Ground-state bootstrap of two coupled Kerr oscillators with three-photon driving

Bosonic modes a and b have, with no cut-off on the number of quanta,
  H = a†²a² − 0.25(a†³ + a³) + b†²b² − 0.25(b†³ + b³) − 0.5(a†b + b†a) + a†b†ab.
Bound its lowest eigenvalue E₀ on both sides.

Bounds, including derived ones, are rounded outwards (lower ones down, upper ones up). Widths, growth factors and percentages come from the printed numbers, and keep two significant digits.

H conserves a†a + b†b modulo 3. Means are taken in a ground state, averaged over all phase rotations that fix H, (a, b) → (b, a) and complex conjugation, so they are real. The equations of motion are
  [a, H] = 2a†a² + b†ab − 0.75a†² − 0.5b
  [b, H] = a†ab + 2b†b² − 0.75b†² − 0.5a
Stationarity, ⟨[O, H]⟩ = 0, gives
  O = a³: 6⟨a†a⁴⟩ + 3⟨b†a³b⟩ − 2.25⟨a†²a²⟩ + 6⟨a³⟩ − 1.5⟨a²b⟩ − 4.5⟨a†a⟩ − 1.5 = 0
  O = b³: 3⟨a†ab³⟩ + 6⟨b†b⁴⟩ − 2.25⟨b†²b²⟩ − 1.5⟨ab²⟩ + 6⟨b³⟩ − 4.5⟨b†b⟩ − 1.5 = 0
No operator lowers the ground energy, so ⟨O†[H, O]⟩ ≥ 0:
  O = a: −2⟨a†²a²⟩ − ⟨a†b†ab⟩ + 0.75⟨a³⟩ + 0.5⟨b†a⟩ ≥ 0
  O = a†: 2⟨a†²a²⟩ + ⟨a†b†ab⟩ − 0.75⟨a³⟩ + 4⟨a†a⟩ − 0.5⟨b†a⟩ + ⟨b†b⟩ ≥ 0
  O = a†a: 2.25⟨a³⟩ + 0.5⟨b†a⟩ ≥ 0
  O = a†b: ⟨a†²b†a²b⟩ − ⟨a†b†²ab²⟩ − 0.75⟨b†a³b⟩ + 0.75⟨a†ab³⟩ + 0.5⟨a†b†a²⟩ + 2⟨a†b†ab⟩ − 0.5⟨b†²ab⟩ − ⟨b†²b²⟩ + 0.75⟨b³⟩ + 0.5⟨b†a⟩ ≥ 0

A product of two consecutive integers is nonnegative, so it may be subtracted:
  H − 0.000545(a†a − 1)(a†a − 2) − 0.000545(b†b − 1)(b†b − 2) − 0.29(a†a + b†b − 1)(a†a + b†b − 2) − 0.000321(a†a + b†b − 2)(a†a + b†b − 3) = 0.709134a†²a² + 0.419358a†b†ab + 0.709134b†²b² − 0.25(a†³ + a³) − 0.25(b†³ + b³) + 0.582374a†a − 0.5(a†b + b†a) + 0.582374b†b − 0.584106
This equals −0.731186 + Σ v†Gv, where the positive pivots of G's Gaussian elimination show that it is a sum of squares:
  v = (b², ab, a², b†, a†), G = [0.706564, 0, 0.00244, −0.2149, −0.0013; 0, 0.419358, 0, −0.0338, −0.0338; 0.00244, 0, 0.706564, −0.0013, −0.2149; −0.2149, −0.0338, −0.0013, 0.0684, 0.003; −0.0013, −0.0338, −0.2149, 0.003, 0.0684], pivots ≈ 0.71, 0.42, 0.71, 3.1×10⁻⁴, 4.7×10⁻⁵
    v†Gv = 0.706564a†²a² + 0.00244(a†²b² + b†²a²) + 0.419358a†b†ab + 0.706564b†²b² − 0.2149(a†³ + a³) − 0.0351(a†²b† + a²b) − 0.0351(a†b†² + ab²) − 0.2149(b†³ + b³) + 0.0684a†a + 0.003(a†b + b†a) + 0.0684b†b + 0.1368
  v = (b†², a†², b, a), G = [0.00257, −0.00244, −0.0351, 0.0351; −0.00244, 0.00257, 0.0351, −0.0351; −0.0351, 0.0351, 0.503694, −0.503; 0.0351, −0.0351, −0.503, 0.503694], pivots ≈ 0.0026, 2.5×10⁻⁴, 0.012, 0.0013
    v†Gv = 0.00257a†²a² − 0.00244(a†²b² + b†²a²) + 0.00257b†²b² − 0.0351(a†³ + a³) + 0.0351(a†²b† + a²b) + 0.0351(a†b†² + ab²) − 0.0351(b†³ + b³) + 0.513974a†a − 0.503(a†b + b†a) + 0.513974b†b + 0.01028
So E₀ ≥ −0.731186. With squares only, the optimum has ⟨(a†a + b†b − 1)(a†a + b†b − 2)⟩ = −0.17, which no whole number of quanta allows. Imposing the sign of such products, near the mean numbers that diagonalization gives for the Kerr modes and their total, closes 42% of its distance from the best upper bound found below.

By themselves, squares O†O with O above degree 2 add nothing, since their leading terms can't cancel. They count in the rows that impose both ⟨O†O⟩ ≥ 0 and ⟨O†[H, O]⟩ ≥ 0, which do not use the products. The table has the least and greatest ⟨H⟩ that the constraints allow, for all O up to a degree, from exactly checked semidefinite duals. The width between them is relative to 0.484, the best upper bound's gain over the best coherent state, whose energy is about −0.194.

constraints | free moments | lower | upper | width | seconds
squares only | 8 | −0.7628 | none | — | 0.07
squares and such products | 8 | −0.7271 | none | — | 0.09
both, degree 2 | 14 | −0.7628 | −0.120 | 1.3 | 0.1
both, degree 3 | 32 | −0.6802 | −0.261 | 0.87 | 0.3
both, degree 4 | 57 | −0.678472 | −0.648 | 0.063 | 1
both, degree 5 | 85 | −0.678457362 | −0.67845697 | 8.1×10⁻⁷ | 5

A trial state with 30 oscillator states a mode gives E₀ ≤ −0.678457361. With constraints left out at degree 4, each bound's distance from the opposite end of the best interval, [−0.678457362, −0.678457361], grows by the factor in brackets:

restriction | lower | upper
O above degree 2 only annihilates | −0.731 (×3600) | −0.160 (×17)
O above degree 2 has at most one creation operator | −0.6836 (×350) | −0.230 (×15)
no O above degree 2 mixes modes | −0.704 (×1700) | −0.141 (×18)
⟨O†[H, O]⟩ ≥ 0 only to degree 3, stationarity kept | −0.678522 (×4.4) | −0.449 (×7.5)
⟨O†O⟩ only to degree 3 | −0.6799 (×99) | −0.396 (×9.3)

With ⟨H⟩ at most the trial state's energy, the constraints bound other means, beside uncertified values.

mean of | certified at degree 4 | an optimum with squares only
a†a | [0.52677, 0.52683] | 0.66
a†²a² | [0.08809, 0.08811] | 0.16
a†b + b†a | [1.02511, 1.02519] | 1.29
a†b†ab | [0.02053, 0.02056] | 0.067

The best coherent state, rounded to a = 0.6 and b = 0.6, gives E₀ ≤ −0.187. On the Fock states |0, 1⟩, |0, 4⟩, |1, 0⟩, |3, 1⟩, |4, 0⟩,
  H = [0, −0.5√6, −0.5, −0.25√6, 0; −0.5√6, 12, 0, 0, 0; −0.5, 0, 0, 0, −0.5√6; −0.25√6, 0, 0, 9, −1; 0, 0, −0.5√6, −1, 12],
and the vector (1, 0.1, 0.96, 0.07, 0.1) gives E₀ ≤ −0.645. The ratio ⟨a†²a²⟩/⟨a†a⟩² is in [0.3173, 0.3176], so the number distribution is narrower than Poisson's. The covariance of a†a and b†b is negative, in [−0.25702, −0.25692].